Is there a complete gap above band 1 of a rectangular lattice with plane group pm?

An atom in the infinite continuum has H = −∇² + V with

V = −2.5 cos x + 1.5 cos y − 2 cos x sin y.

The coordinates are the phases bᵢ·r of the cell's reciprocal basis, so ∇² = ∂x² + 2∂y², with energies in units of ħ²b₁²/2m. Reciprocal vectors G = (h, j) have integer entries, and |G|² = h² + 2j². Bound Δ = min E₂(k) − max E₁(k), over the whole Brillouin zone of the primitive cell.

Bounds are rounded outwards (lower ones down, upper ones up), and squared distances are rounded up. Percentages and bounds on Δ come from the printed numbers, unless marked “before rounding” or “by slope”.

Term by term V ≥ −(2.5×1 + 1.5×1 + 2×1) = −6, and subdividing the cell proves V ≥ v = −5.01. Treated as separate oscillators (uncertified), the wells give Δ ≈ 2.9.

well at (in units of π) | per primitive cell | V | curvatures κ | quanta √(2κ) | lowest level
(0, 0.70) | 1 | −5.00 | 4.10, 5.00 | 2.86, 3.16 | −1.99

Symmetry and time reversal leave 1/4 of the zone, a quadrilateral with corners Γ = (0, 0), X = (1/2, 0), Y = (0, 1/2) and S = (1/2, 1/2), where |k|² ≤ 3/4. Plane waves up to a cutoff give upper bounds. On the rest H(k) ≥ d(G) = (|G| − |k|max)² − 5.01. If every d exceeds 0, subtracting Σ V|G⟩⟨G|V/(d) over them (Schur) gives a lower matrix, whose levels below 0 are lower bounds at every k. Where a coarse search puts the edges, the two matrices give:

G² up to | waves | least d | E₁ at S | E₂ at Y
4 | 11 | (√6 − 0.866)² − 5.01 ≈ −2.5 | ≤ −1.98, no lower bound | ≤ −0.04, no lower bound
11 | 27 | (√12 − 0.866)² − 5.01 ≈ 1.7 | [−2.40, −2.25] | [−0.38, −0.26]
22 | 51 | (√24 − 0.866)² − 5.01 ≈ 11.3 | [−2.27811, −2.27788] | [−0.28642, −0.28628]

With 51 waves, the symmetry points and corners show that Δ ≤ −0.28 + 2.28 = 2:

k | levels for V = 0 | E₁ | E₂
Γ | 0, 1 (×2) | [−2.34, −2.33] | [−0.09, −0.08]
X | 1/4 (×2) | [−2.34, −2.33] | [−0.15, −0.14]
Y | 1/2 (×2) | [−2.28, −2.27] | [−0.29, −0.28]
S | 3/4 (×4) | [−2.28, −2.27] | [−0.28, −0.27]

In between, use that H(k) − |k|² is affine in k. Cut the domain into six cells and freeze the lowest state of each centre. Its energy is at least E₁ and convex in k, so the corners prove E₁ ≤ −2.19:

corners | top Ritz value there
Γ, (0, 1/4), (1/4, 1/4) | −2.27, −2.28, −2.26
Γ, X, (1/4, 1/4) | −2.25, −2.25, −2.25
(0, 1/4), Y, (1/4, 1/4) | −2.28, −2.20, −2.26
(1/4, 1/4), Y, S | −2.24, −2.19, −2.19
(1/4, 1/4), X, (1/2, 1/4) | −2.26, −2.27, −2.28
(1/4, 1/4), (1/2, 1/4), S | −2.26, −2.28, −2.20

For E₂, cut the domain afresh, and in each cell add to the lower matrix a large multiple of the projector on the centre's lowest state. That has rank one, so the least eigenvalue μ is still at most E₂. For any point c, μ − |k − c|² is concave in k, so its least value at the corners bounds the whole cell. With rounded entries this gives E₂ ≥ −0.37:

corners | μ there | c | squared distance to c | least difference
Γ, (0, 1/4), (1/4, 1/4) | −0.10, −0.09, −0.12 | (0.14, 0.14) | 0.06, 0.05, 0.04 | −0.16
Γ, X, (1/4, 1/4) | −0.15, −0.20, −0.11 | (0.3, 0) | 0.09, 0.04, 0.13 | −0.24
(0, 1/4), Y, (1/4, 1/4) | −0.09, −0.36, −0.11 | Y | 0.13, 0, 0.19 | −0.36
(1/4, 1/4), Y, S | −0.13, −0.31, −0.30 | (0.24, 0.5) | 0.13, 0.06, 0.07 | −0.37
(1/4, 1/4), X, (1/2, 1/4) | −0.11, −0.15, −0.11 | (0.4, 0.1) | 0.07, 0.03, 0.06 | −0.18
(1/4, 1/4), (1/2, 1/4), S | −0.12, −0.11, −0.34 | S | 0.19, 0.13, 0 | −0.34

Conversely, E₁ ≥ −2.27811 at S and E₂ ≤ −0.28628 at Y, so Δ ≤ 1.99183. The slack is the distance to that, as a share of its size. Now bisect the worst cell repeatedly, each half keeping its parent's bound if that is better. Here the corner values and distances aren't rounded. For comparison, the last column uses only that √(E + 5.01) has slope at most 1 in k, with at least as many cells.

cells | max E₁ ≤ | min E₂ ≥ | Δ ≥ | slack | time | Δ ≥, by slope
2 + 2 | −2.02 | −0.56 | 1.46 | 27% | 16 ms | −1.74
6 + 6 | −2.19 | −0.37 | 1.82 | 8.6% | 75 ms | −0.10
24 + 24 | −2.265 | −0.292 | 1.973 | 0.95% | 0.3 s | 0.95
100 + 100 | −2.2768 | −0.2865 | 1.9903 | 0.077% | 1.4 s | 1.51
400 + 100 | −2.27788 | −0.28642 | 1.99146 | 0.019% | 2.8 s | 1.79

So 1.99146 ≤ Δ ≤ 1.99183, and the gap is complete. Before rounding, the cutoff's uncertainty in the two levels behind the upper bound makes up nearly all of this interval. Discarding the cells whose bounds rule them out puts the minimum within 0.11 of Y, up to symmetry. The oscillator estimate is about 1.5 times the gap.

The same proof at other depths gives:

V scaled by | max E₁ | min E₂ | Δ
0.25 | [0.13, 0.14] | [0.45, 0.46] | [0.31, 0.33]
0.5 | [−0.61, −0.59] | [0.34, 0.35] | [0.93, 0.96]
0.75 | [−1.42, −1.40] | [0.07, 0.08] | [1.47, 1.50]
1 | [−2.27811, −2.27788] | [−0.28642, −0.28628] | [1.99146, 1.99183]